Stability against breakup of charges (+1, −1, −2, +2) of masses (5, 3, 2, 1)

Four point charges move in continuous three-dimensional space, with H = Σ pᵢ²/2mᵢ + Σᵢ<ⱼ qᵢqⱼ/rᵢⱼ and ħ = 1. Particles 1 to 4 have charges +1, −1, −2, +2 and masses 5, 3, 2, 1. E is the bottom of the spectrum, at zero total momentum. Labels such as 12 name groups of particles. Is there a bound state, and by how much?

All bounds are rounded outwards (lower ones down, upper ones up), with T and the required −V rounded up. Percentages come from the printed numbers and, except the first trial function's, are rounded down.

By the HVZ theorem the continuum starts at the lowest breakup into two fragments. A trial energy proves binding only against lower bounds on those. A fragment with no attraction counts as 0, and a pair with attraction −g/r and ν = 1/mᵢ + 1/mⱼ has −g²/(2ν). Triples are bounded below by a verified local energy (Barta) or by their pairs. Upper bounds come from Gaussians or from their own breakups. Rounded outwards:
12: g = 1, ν = 8/15, energy −0.9375
13: g = 2, ν = 0.7, energy [−2.8572, −2.8571]
24: g = 2, ν = 4/3, energy −1.5
34: g = 4, ν = 1.5, energy [−5.3334, −5.3333]
123: [−2.8640, −2.8571], not shown to be below its pair 13
124: [−1.5039, −1.5000], not shown to be below its pair 24
134: [−5.4154, −5.3969], at least 1.1% below its pair 34
234: [−5.3408, −5.3333], not shown to be below its pair 34

The breakups are:
fragments | their charges | energy
12 + 34 | 0, 0 | [−6.2709, −6.2708]
134 + 2 | +1, −1 | [−5.4154, −5.3969]
234 + 1 | −1, +1 | [−5.3408, −5.3333]
13 + 24 | −1, +1 | [−4.3572, −4.3571]
123 + 4 | −2, +2 | [−2.8640, −2.8571]
124 + 3 | +2, −2 | [−1.5039, −1.5000]
14 + 23 | +3, −3 | 0
The lowest is 12 + 34.

A first trial function is exp(−Σ aᵢⱼrᵢⱼ²), with a₁₂ = 0.99, a₁₃ = 0.016, a₂₄ = 0.0043, a₃₄ = 2.0 and the rest zero. Its kinetic energy is (3/2)Σaν ≈ (3/2)(0.99 × 8/15 + 0.016 × 0.7 + 0.0043 × 4/3 + 2.0 × 1.5) ≈ 5.32. Each ⟨1/r⟩ is √(8/(πΩ)), where Ω is the pair's resistance in a network of conductances aᵢⱼ: Ω₁₂ = 1.007, Ω₁₃ = 49.33, Ω₁₄ = 49.62, Ω₂₃ = 49.91, Ω₂₄ = 50.19, Ω₃₄ = 0.4992. The potential energy is −1.590 − 2 × 0.2272 + 2 × 0.2265 + 2 × 0.2259 − 2 × 0.2252 − 4 × 2.259 ≈ −10.63. The total, about −5.31, is 15% short of −6.2709.

Sums of such Gaussians, with every aᵢⱼ locally optimized as a random search adds terms, under a growing cap on their widths, give in ball arithmetic the upper bounds U. Margins are relative, and rounded down.
Gaussians | U | margin below −6.2709 | seconds
1 | −5.31 | −15.4% | 0.05
3 | −6.07 | −3.21% | 0.2
8 | −6.25 | −0.334% | 0.5
20 | −6.2687 | −0.0351% | 1.2
60 | −6.2968 | 0.413% | 2.2
200 | −6.3009 | 0.478% | 8.4

U first passes −6.2709 with 60 Gaussians. The system is bound, by at least 0.0300. A separate splitting of H into triples gives E ≥ −6.724, so the binding energy is at most 0.454.

In the last trial state (⟨1/r⟩ is rounded so as to raise the energy, and ⟨r⟩ is uncertified):
pairs | qᵢqⱼ | ⟨1/r⟩ | ⟨r⟩ | ⟨r⟩ of the pair alone
12 | −1 | 1.7038 | 0.877 | 0.800
13 | −2 | 1.2118 | 1.71 | 0.525
14 | +2 | 0.88083 | 1.83 | –
23 | +2 | 0.79492 | 1.91 | –
24 | −2 | 0.86495 | 1.91 | 1.00
34 | −4 | 2.5239 | 0.606 | 0.563
Its potential energy is thus V ≤ −12.601, and its kinetic energy is found to be T ≤ 2.2008/m₁ + 1.5988/m₂ + 3.9544/m₃ + 3.3507/m₄. For other masses the same state, best dilated, gives E ≤ −V²/(4T). That proves binding if it's below each breakup whose fragments don't have opposite charges, since a 1/r tail binds any that do. For example:
change | T | E ≤ | those breakups ≥ | verdict
m₁ × 0.8 | 6.4111 | −6.191 | −6.191 (12 + 34) | undecided
m₁ × 1.25 | 6.2130 | −6.389 | −6.347 (12 + 34) | bound
m₂ × 0.8 | 6.4343 | −6.169 | −6.145 (12 + 34) | bound
m₂ × 1.25 | 6.1945 | −6.408 | −6.405 (12 + 34) | bound
m₃ × 0.8 | 6.7953 | −5.841 | −5.861 (12 + 34) | undecided
m₃ × 1.25 | 5.9056 | −6.721 | −6.652 (12 + 34) | bound
m₄ × 0.8 | 7.1387 | −5.560 | −5.509 (12 + 34) | bound
m₄ × 1.25 | 5.6309 | −7.049 | −7.092 (12 + 34) | undecided
At the original masses it's enough that −V ≥ 12.572 > √(4 × 6.3010 × 6.2709). The repulsions add up to at most 3.352 and can only raise thresholds, so they could all be 0.86% stronger.

Suppose that only one level of the trial state's symmetry lay below ρ = −6.2709, which isn't proved. With the state's variance of 1.63 and ρ − U ≥ 0.0300, Temple's inequality would give E ≥ −6.30091 − 1.63/0.0300 ≥ −60.7, no better than −6.724. A further calculation, which weights the residual by the inverse kinetic energy (Lehmann and Goerisch), would give −6.3912. Without the hypothesis, this shows only that some level lies between that value and ρ.